Temple and Lehmann bounds for the exponential well in the s wave

In the continuum in three dimensions, H = −∇² + V(r) (ħ = 1, mass ½), with V(r) = −3e^(−r). Bound the lowest level E with ℓ = 0, using N-term polynomials in r times r e^(−0.6r) or in r² times r e^(−0.125r²) as reduced radial functions. Errors are relative to the binding energy.

Bounds are rounded outwards (lower ones down, upper ones up). Errors and the gap come from the printed numbers.

Temple's bound, E ≥ ⟨H⟩ − σ²/(ρ − ⟨H⟩) with σ² = ⟨H²⟩ − ⟨H⟩², follows from (H − E)(H − ρ) ≥ 0. It needs a ρ above ⟨H⟩ and no higher than the rest of this sector's spectrum. Bargmann's limit on the number of levels, ∫ r max(−V, 0) dr ≈ 3.000, doesn't exclude a second one, but a validated node count does, so ρ = 0. For reference, node counting gives −0.13340949 < E < −0.13340948. The tables give the N-term Ritz upper bound, that state's variance and Temple bound, and Lehmann's lower bound. Brackets give errors from the middle of the node count's interval.

For u = r e^(−0.6r), Hu/u = 1.2/r − 0.36 − 3e^(−r). ⟨1/r⟩ = 3/5 = 0.6 and ⟨e^(−r)⟩ = 216/1331 ≈ 0.162284, so ⟨H⟩ ≈ −0.126852. The square is 1.44/r² − 0.864/r + 0.1296 − 7.2e^(−r)/r + 2.16e^(−r) + 9e^(−2r), so ⟨H²⟩ ≈ 1.03680 − 0.51840 + 0.12960 − 1.28529 + 0.35053 + 0.47461 ≈ 0.1879 and σ² ≈ 0.1718. Temple subtracts 0.1718/0.1269 ≈ 1.354.
With u normalized and ru added, the matrices of 1, H and H² are S ≈ [[1, 2.5], [2.5, 8.33333]], H ≈ [[−0.126852, −0.363889], [−0.363889, −0.207071]] and G ≈ [[0.187854, −0.298646], [−0.298646, 1.26601]]. From the unrounded entries, Ritz's equation is λ² − 0.266532λ − 0.0509510 ≈ 0. Lehmann's bound, the best Temple bound in the span, is the root below ρ of det(G − ρH − λ(H − ρS)), here λ² − 3.92701λ − 1.40027 ≈ 0.
N | Ritz | its σ² | its Temple bound | Lehmann
1 | −0.1268 (5.0%) | 0.172 | −1.49 (1020%) | −1.49 (1020%)
2 | −0.128861 (3.4%) | 0.11198 | −0.998 (648%) | −0.330 (147%)
3 | −0.1294 (3.0%) | 0.0864 | −0.798 (498%) | −0.279 (109%)
4 | −0.1318 (1.2%) | 0.0337 | −0.388 (191%) | −0.166 (24%)
6 | −0.13326 (0.11%) | 0.00242 | −0.152 (14%) | −0.1350 (1.2%)
8 | −0.1334040 (0.0041%) | 0.0000458 | −0.13375 (0.26%) | −0.13373 (0.24%)
At N = 8 (40 ms), the Ritz state's innermost 1% of probability carries 62% of σ², and its outermost 1% carries 3%.

For u = r e^(−0.125r²), Hu/u = 0.75 − 0.0625r² − 3e^(−r). ⟨r²⟩ = 6 and ⟨e^(−r)⟩ ≈ 0.15437156, so ⟨H⟩ ≈ −0.0881147. The square is 0.5625 − 0.09375r² + 0.00390625r⁴ − 4.5e^(−r) + 0.375r²e^(−r) + 9e^(−2r), so ⟨H²⟩ ≈ 0.562500 − 0.562500 + 0.234375 − 0.694672 + 0.169075 + 0.376225 ≈ 0.08500 and σ² ≈ 0.07724. Temple subtracts 0.07724/0.08811 ≈ 0.8766.
Adding r²u gives S ≈ [[1, 6], [6, 60]], H ≈ [[−0.0881147, −0.602603], [−0.602603, 8.97225]] and G ≈ [[0.0850031, 0.457], [0.457, 13.8062]]. From the unrounded entries, Ritz's equation is λ² − 0.454858λ − 0.0480715 ≈ 0. Lehmann's is λ² + 0.0840033λ − 0.836187 ≈ 0.
N | Ritz | its σ² | its Temple bound | Lehmann
1 | −0.0881 (34%) | 0.0772 | −0.965 (623%) | −0.965 (623%)
2 | −0.08847 (34%) | 0.07688 | −0.958 (618%) | −0.958 (618%)
3 | −0.1234 (7.5%) | 0.0336 | −0.396 (197%) | −0.370 (177%)
4 | −0.1234 (7.5%) | 0.0331 | −0.392 (194%) | −0.362 (171%)
6 | −0.1301 (2.5%) | 0.0172 | −0.263 (97%) | −0.245 (84%)
8 | −0.1320 (1.1%) | 0.00996 | −0.208 (56%) | −0.198 (48%)
At N = 8 (1.0 s), the Ritz state's innermost 1% of probability carries 39% of σ², and its outermost 1% carries 4%.

With ρ = 0, the tables give at best −0.13373 ≤ E ≤ −0.1334040, a gap of 0.24%.